Glauber dynamics of the Ising antiferromagnet on the three-leg tube

Every site of the three-leg tube (each site has 2 leg bonds and 2 rung bonds) has a spin + or −. A configuration's weight has a factor 1/4 per leg bond with equal spins and 4/5 per rung bond with equal spins. At rate 1 each site is redrawn given the rest. Bound the generator's least nonzero decay rate Δ, for all large periodic systems whose length is a multiple of 6 cells.

All bounds and ranges are rounded outwards (lower limits down, upper ones up). The percentage width comes from the printed bounds.

Dobrushin's bound. A one-site difference between two coupled copies heals at rate 1. It spreads to a neighbour no faster than its influence, the total variation by which it changes that neighbour's law. So Δ ≥ 1 − Σ influence. Throughout, outside neighbours are treated as independent, even if shared or adjacent, which only adds cases. A site's law, as one neighbour (the partner) changes, with one row for each value of its odds:
other neighbours | odds +:− without the partner | P(+) if the partner is +, − | influence (decimals rounded up)
leg bond:
leg +, rung ++ | 4:25 | 1/26, 16/41 | 375/1066
leg +, rung +− | 1:4 | 1/17, 1/2 | 15/34
leg +, rung −− | 25:64 | 25/281, 25/41 | 0.5208
leg −, rung ++ | 64:25 | 16/41, 256/281 | 0.5208
leg −, rung +− | 4:1 | 1/2, 16/17 | 15/34
leg −, rung −− | 25:4 | 25/41, 25/26 | 375/1066
rung bond:
leg ++, rung + | 1:20 | 1/26, 1/17 | 9/442
leg ++, rung − | 5:64 | 1/17, 25/281 | 144/4777
leg +−, rung + | 4:5 | 16/41, 1/2 | 9/82
leg +−, rung − | 5:4 | 1/2, 25/41 | 9/82
leg −−, rung + | 64:5 | 256/281, 16/17 | 144/4777
leg −−, rung − | 20:1 | 16/17, 25/26 | 9/442
With the largest influences rounded up, 1 − (2·0.5208 + 2·9/82) is about −0.26, so it fails.

Pairs. Minus the generator is a sum H of projectors hₓ = 1 − (conditional average over site x), which commute unless adjacent, so H² ≥ H + Σ{h,h′} over bonds. Also {h,h′} ≥ −c(h + h′), with c the two sites' maximal correlation given the rest. The largest distinct values:
bond | their odds without each other | joint weights | c²
leg | 25:64, 25:64 | [[625,6400], [6400,4096]] | 0.2712
rung | 4:5, 4:5 | [[16,25], [25,25]] | 225²/(41·50·41·50) = 81/6724
So the largest c on each bond equals the largest influence, and this gains nothing on Dobrushin.

Clusters. A semidefinite program shares the products in H² among the bonds and the connected sets of k sites, so that each set's Σb{h,h′} + Σah is ≥ 0 for every boundary. Then Δ ≥ 1 − Σa, summed over the sets that contain a site.
k | shapes | boundary cases | Δ ≥ (each a constant) | Δ ≥ (each a depends on the neighbours) | unknowns in the latter | seconds
2 | 2 | 42 | fails (≈ −0.26) | fails (≈ −0.088) | 24 | 0.02
3 | 3 | 259 | fails (≈ −0.085) | 0.0179 | 100 | 0.3
4 | 7 | 1645 | fails (≈ −0.036) | 0.0326 | 273 | 17
Without the positive products of non-neighbours, k = 4 gives 0.0176.

Upper bound. Δ ≤ ⟨H²⟩/⟨H⟩ for any test function. Take Σεₓuₓ, with u = 1, −1 on +, − and ε having phases in multiples of π/3 whose differences have mean cosine −1 on leg bonds and −1/2 on rung bonds (averaging over the pattern's symmetric images gives every such bond that mean). With dₓ = hₓuₓ, the ratio is 1 + 2Σ_bonds Re(ε*ε′)⟨dd′⟩/Σ_sites |ε|²⟨d²⟩. Each average lies between its extremes over all boundary conditions of a surrounding patch:
patch | ⟨d²⟩ | ⟨dd′⟩ leg | ⟨dd′⟩ rung | Δ ≤
8 sites (0.02 s) | 0.268 to 0.648 | 0.112 to 0.259 | 0.0116 to 0.0455 | 0.637
10 sites (0.02 s) | 0.305 to 0.58 | 0.121 to 0.245 | 0.0133 to 0.0395 | 0.560
14 sites (0.04 s) | 0.35 to 0.528 | 0.148 to 0.218 | 0.0172 to 0.0307 | 0.407
20 sites (0.6 s) | 0.4 to 0.484 | 0.17 to 0.205 | 0.0202 to 0.026 | 0.256
Per cell, the last is 1 + (−6·0.17 − 3·0.0202)/(3·0.484). So 0.0326 ≤ Δ ≤ 0.256, a width of 87% of the upper bound.